OHe⁹⁺ at a bond length of 0.4, lowest π state: finding a lower bound with a short, complete proof

An electron moves around two fixed nuclei on the z axis: A, of charge 8, at z = −0.2, and B, of charge 2, at z = 0.2. Its distances are a from A and b from B. E is the lowest level with angular momentum 1 about the z axis. In atomic units, without the constant Coulomb energy between A and B,
  H = −∇²/2 + V, with V = −8/a − 2/b.
A large variational calculation gives a computed E, which guides the searches but is not used in the proofs. The task is to prove a lower bound without a basis set, and to find an upper bound.

Use the prolate spheroidal coordinates λ = 5(a + b)/2 and μ = 5(a − b)/2, and let p = λ² − μ², so that λ ≥ 1, −1 ≤ μ ≤ 1 and V = 30μ/p − 50λ/p. The lowest state is unique and has no nodes beyond those that its symmetry forces, so it is χ times a function of λ and μ, where χ = x + iy. As ∇²χ = 0, ∇²(χf) = χΔf, where Δf = ∇²f + 2∇χ·∇f/χ. Then
  |∇λ|² = 25(λ² − 1)/p, |∇μ|² = 25(1 − μ²)/p, ∇λ·∇μ = 0, Δλ = 100λ/p, Δμ = −100μ/p.

The local energy of φ = χ exp(−S) is
  W = Hφ/φ = V + ΔS/2 − |∇S|²/2.
For any state ψ of this form, integration by parts gives ⟨ψ|H − W|ψ⟩ = ∫|∇ψ − ψ∇φ/φ|²/2 ≥ 0, so E ≥ inf W (Barta's inequality). Here S must be finite inside the region. It may have cusps, but no kink across a surface, which would add a delta function to W. To be checked by hand, the proof must be short, so allow at most 25 terms in the numerator of W minus a constant, as one fraction in λ and μ. Limits are for ε → 0⁺. Proved bounds are rounded outwards, the window comes from the printed bounds, and its percentage is rounded up.

A beam search adds simple terms to S one at a time, within that limit, with constants sized from the variational calculation. At each step it keeps up to three forms of S, judged by their gap to the computed E and the length of the numerator, and in all it tries about 210. The steps below retrace the start of the winning form, and show in hindsight that all but the last fall short of the final bound. Each new term is compared with others that are picked afterwards, from those that do clearly worse, or from the best few of those that are too long for the search.

Start with S = αλ + βμ, for which
  W = −25α²(λ² − 1)/(2p) − 25β²(1 − μ²)/(2p) + 50(α − 1)λ/p + 10(3 − 5β)μ/p.
A search over simple configurations finds a few that bound inf W from above.
  At λ = 1, μ = 1 − ε (at B), εW tends to C₁ = 25α − 25β − 10, which must not be negative.
  At λ = 3, μ = −1 (on the axis, 0.40 from A), W is W₁ = −25α²/2 + 75α/4 + 25β/4 − 45/2.
So inf W ≤ W₁ + C₁/4 = −25α²/2 + 25α − 25 = −25/2 − 25(α − 1)²/2. Whatever the coefficients, that is at most −12.5.

Some candidates for a term γf, with all the coefficients optimized (computed):
  f | terms in the numerator | best γ | inf W
  1/(3 + μ) | 17 | −1.6 | −11.65
  μ² | 7 | −0.057 | −11.51
  λμ² | 11 | −0.049 | −11.83
  μ/(2 + λ) | 17 | no gain (meaning under about 1% of what is left to gain)
  ln(5 + λ² − μ²) | 22 | 0.34 | −12.08
The winning form has f = μ², for which Δf = 50(1 − 5μ²)/p, so that S = αλ + βμ + γμ² and
  W = 25γ(1 − μ²)/p − 25α²(λ² − 1)/(2p) + 50(α − 1)λ/p + 10(3 − 5β)μ/p − 100γμ²/p − 25(1 − μ²)(β + 2γμ)²/(2p).
A search over simple configurations finds a few that bound inf W from above.
  At λ = 2, μ = −0.5 (0.30 from A), W is W₁ = −10α² − 5β²/2 + 5βγ − 5γ²/2 + 80α/3 + 20β/3 − 5γ/3 − 92/3.
  At λ = 3, μ = −0.5 (0.50 from A), W is W₂ = −80α²/7 − 15β²/14 + 15βγ/7 − 15γ²/14 + 120α/7 + 20β/7 − 5γ/7 − 132/7.
  At λ = 2, μ = 1 (on the axis, 0.20 from B), W is W₃ = −25α²/2 + 100α/3 − 50β/3 − 100γ/3 − 70/3.
  At λ = 2, μ = 0 (in the midplane), W is W₄ = −75α²/8 − 25β²/8 + 25α + 25γ/4 − 25.
So inf W ≤ 3W₁/20 + 13W₂/20 + W₃/20 + 3W₄/20 = −2455α²/224 − 345β²/224 + 15βγ/7 − 15γ²/14 + 1727α/84 + 85β/42 − 485γ/336 − 1829/84, which is concave. Whatever the coefficients, that is at most −11.46.

Some candidates for a term δf, with all the coefficients optimized (computed):
  f | terms in the numerator | best δ | inf W
  ln(1.3 − μ²) | 15 | 0.0053 | −11.501
  1/λ² | 12 | 0.016 | −11.485
  μ/(2 + λ) | 27 | −0.066 | −11.508
  1/λ | 11 | 0.034 | −11.465
  λ/(2 + λ) | 27 | −0.21 | −11.412
  ln(λ) | 9 | −0.046 | −11.433
Another candidate within the limit, ln(20 + λ²), does better at this step. But the winning form has f = ln(λ), for which Δf = 25(1/λ² + 3)/p, so that S = αλ + βμ + γμ² + δ ln(λ) and
  W = −25δ(λ² − 1)/(2λ²p) + 25γ(1 − μ²)/p + 50δ/p + 50(α − 1)λ/p + 10(3 − 5β)μ/p − 100γμ²/p − 25(δ/λ + α)²(λ² − 1)/(2p) − 25(1 − μ²)(β + 2γμ)²/(2p).
A search over simple configurations finds a few that bound inf W from above.
  At λ = 2, μ = −0.5 (0.30 from A), W is W₁ = −10α² − 10αδ − 5β²/2 + 5βγ − 5γ²/2 − 5δ²/2 + 80α/3 + 20β/3 − 5γ/3 + 65δ/6 − 92/3.
  At λ = 5, μ = −0.5 (0.90 from A), W is W₂ = −400α²/33 − 160αδ/33 − 25β²/66 + 25βγ/33 − 25γ²/66 − 16δ²/33 + 1000α/99 + 100β/99 − 25γ/99 + 152δ/99 − 1060/99.
  At λ = 1, μ = −1/3 (between A and B, 0.13 from A), W is W₃ = −25β²/2 + 50βγ/3 − 50γ²/9 + 225α/4 + 75β/4 + 25γ/2 + 225δ/4 − 135/2.
  At λ = 3, μ = 1 (on the axis, 0.40 from B), W is W₄ = −25α²/2 − 25αδ/3 − 25δ²/18 + 75α/4 − 25β/4 − 25γ/2 + 175δ/36 − 15.
  At λ = 3, μ = 0 (in the midplane), W is W₅ = −100α²/9 − 200αδ/27 − 25β²/18 − 100δ²/81 + 50α/3 + 25γ/9 + 350δ/81 − 50/3.
So inf W ≤ 37W₁/100 + 19W₂/100 + W₃/50 + 3W₄/20 + 27W₅/100 = −14359α²/1320 − 1039αδ/132 − 2141β²/1320 + 128βγ/55 − 1097γ²/990 − 1286δ²/825 + 160169α/7920 + 16601β/7920 − 6097γ/3960 + 289907δ/39600 − 106331/4950, which is concave. Whatever the coefficients, that is at most −11.403.

Some candidates for a term ηf, with all the coefficients optimized (computed):
  f | terms in the numerator | best η | inf W
  ln(5 + λ + μ) | 27 | −0.11 | −11.428
  μ²/λ | 17 | no gain
  ln(2 + λ) | 19 | −0.080 | −11.417
  1/λ² | 12 | −0.011 | −11.413
  μ/(2 + λ) | 30 | no gain
  μ/λ | 15 | no gain
  μ³ | 11 | −0.0069 | −11.388
  ln(0.2 + μ²) | 21 | −0.0029 | −11.423
The winning form has f = μ³, for which Δf = 150(μ − 3μ³)/p, so that S = αλ + βμ + γμ² + δ ln(λ) + ημ³.
The winning form has one more term, 1/λ, which raises inf W to about −11.3658 (computed). But no short proof is found beyond this step, so stop here.
This step's optimum has α ≈ 0.943, β ≈ 0.621, γ ≈ −0.0525, δ ≈ −0.0481 and η ≈ −0.00688. To leave room to round the coefficients, aim for E ≥ −11.39. No short proof of that is found, so settle for E ≥ −11.4.

Round the coefficients to fractions one at a time, optimizing the rest again. Repeat with larger denominators, and keep the shortest proof found. With S = 0.944λ + 0.62μ − 0.053μ² − 0.048 ln(λ) − 0.007μ³,
  p(V + 11.4) = 11.4λ² − 50λ + 30μ − 11.4μ²
  pΔS/2 = −0.6/λ² − 1.8 + 47.2λ − 1.325 − 31.525μ + 6.625μ² + 1.575μ³
  p|∇S|²/2 = 12.5(0.944 − 0.048/λ)²(λ² − 1) + 12.5(1 − μ²)(0.62 − 0.106μ − 0.021μ²)²
The variables separate, as p(W + 11.4) = F + G with
  F = −0.5712/λ² − 1.1328/λ + 9.3104 − 1.6672λ + 0.2608λ²
  G = −1.325 − 1.525μ − 4.775μ² + 1.575μ³ − 12.5(1 − μ²)(0.62 − 0.106μ − 0.021μ²)²
Numerically, F is lowest near λ = 1.00, at 6.200, and G near μ = −1.00, at −6.150. As p > 0, it is enough to prove F ≥ 6.18 and G ≥ −6.18.
Clearing the denominators of F,
  N = 1250λ²(F − 6.18) = −714 − 1416λ + 3913λ² − 2084λ³ + 326λ⁴
Put λ = 1 + w, with w ≥ 0. Then
  N = 25 + 1462w − 383w² − 780w³ + 326w⁴
Rounding each coefficient down gives N ≥ Q, where
  Q = 25 + 1460w − 383w² − 780w³ + 326w⁴
    Its terms come closest to cancelling near w = 1.9, so try simple squares, including some that are small there, and choose among them by linear programming:
    = 363w(2 − w)² + 44w²(13 − 7w)²/7 + 25 + 8w + 47w²/7 + w³ + 18w⁴
Clearing the denominators of G,
  M = 80000(6.18 + G) = 4000 + 9440μ + 17204μ² − 9892μ³ − 15245μ⁴ + 4452μ⁵ + 441μ⁶
Put μ = 2v − 1, with 0 ≤ v ≤ 1. Then
  M = 2400 + 51900v − 329980v² + 694304v³ − 494240v⁴ + 57792v⁵ + 28224v⁶
Rounding each coefficient down gives M ≥ 100R, where
  R = 24 + 519v − 3300v² + 6940v³ − 4950v⁴ + 577v⁵ + 282v⁶ = 5v(1 − 3v + 2v²)²(100 + 21v) + 2(1 − 2v)²(1 − v)(11 + 60v) + v³(1 − v²)(163 + 138v) + 2 + 9v + 19v² + 35v³ + 27v⁴
In the final forms, every term is a product of squares and of factors that are nonnegative in the allowed ranges, so W ≥ −11.4 everywhere, and E ≥ −11.4.

For an upper bound, try ψ = χP exp(−S), with S = αλ and P a polynomial. With the parameters optimized (computed), a constant polynomial gives −10.7104.
For one more term in it, 10 candidates are tried. The best, and a few of those that do clearly worse, would give:
  μ: −11.3070
  λ: −10.7122
  λ³: −10.7116
  μ²: −10.7174
  λμ: −11.1500
Keep μ.
The other nine are tried for the next term, and are listed in the same way:
  μ²: −11.3585
  μ⁴: −11.3450
  μ³: −11.3074
  λμ²: −11.3485
Keep μ².

Take S = 12λ/13 and P = 12 − 8μ + 3μ². By the variational principle E ≤ ⟨WP² + |∇P|²/2⟩/⟨P²⟩, where ⟨X⟩ is the mean of X with weight |χ|² exp(−2S). Here
  W = V + ΔS/2 − |∇S|²/2 = 10(180 − 65λ + 507μ − 180λ²)/(169p)
  P² = 144 − 192μ + 136μ² − 48μ³ + 9μ⁴
  |∇P|²/2 = 50(16 − 24μ − 7μ² + 24μ³ − 9μ⁴)/p
The volume element times |χ|² is proportional to (1 − μ²)(λ² − 1)(λ² − μ²), with μ from −1 to 1 and λ from 1 to ∞. Every integrand is then a polynomial times exp(−kλ), and the integrals Aₙ of λⁿ exp(−kλ) obey Aₙ = A₀ + nAₙ₋₁/k.
With the exact means, ⟨P²⟩ ≈ 170.8378 and ⟨WP² + |∇P|²/2⟩ ≈ −1940.365, which proves E ≤ −11.3579.

Together, −11.4 ≤ E ≤ −11.3579, a window of 0.0421. The continuum for this symmetry starts at 0, so the state is bound, and the window is at most 0.38% of its binding energy.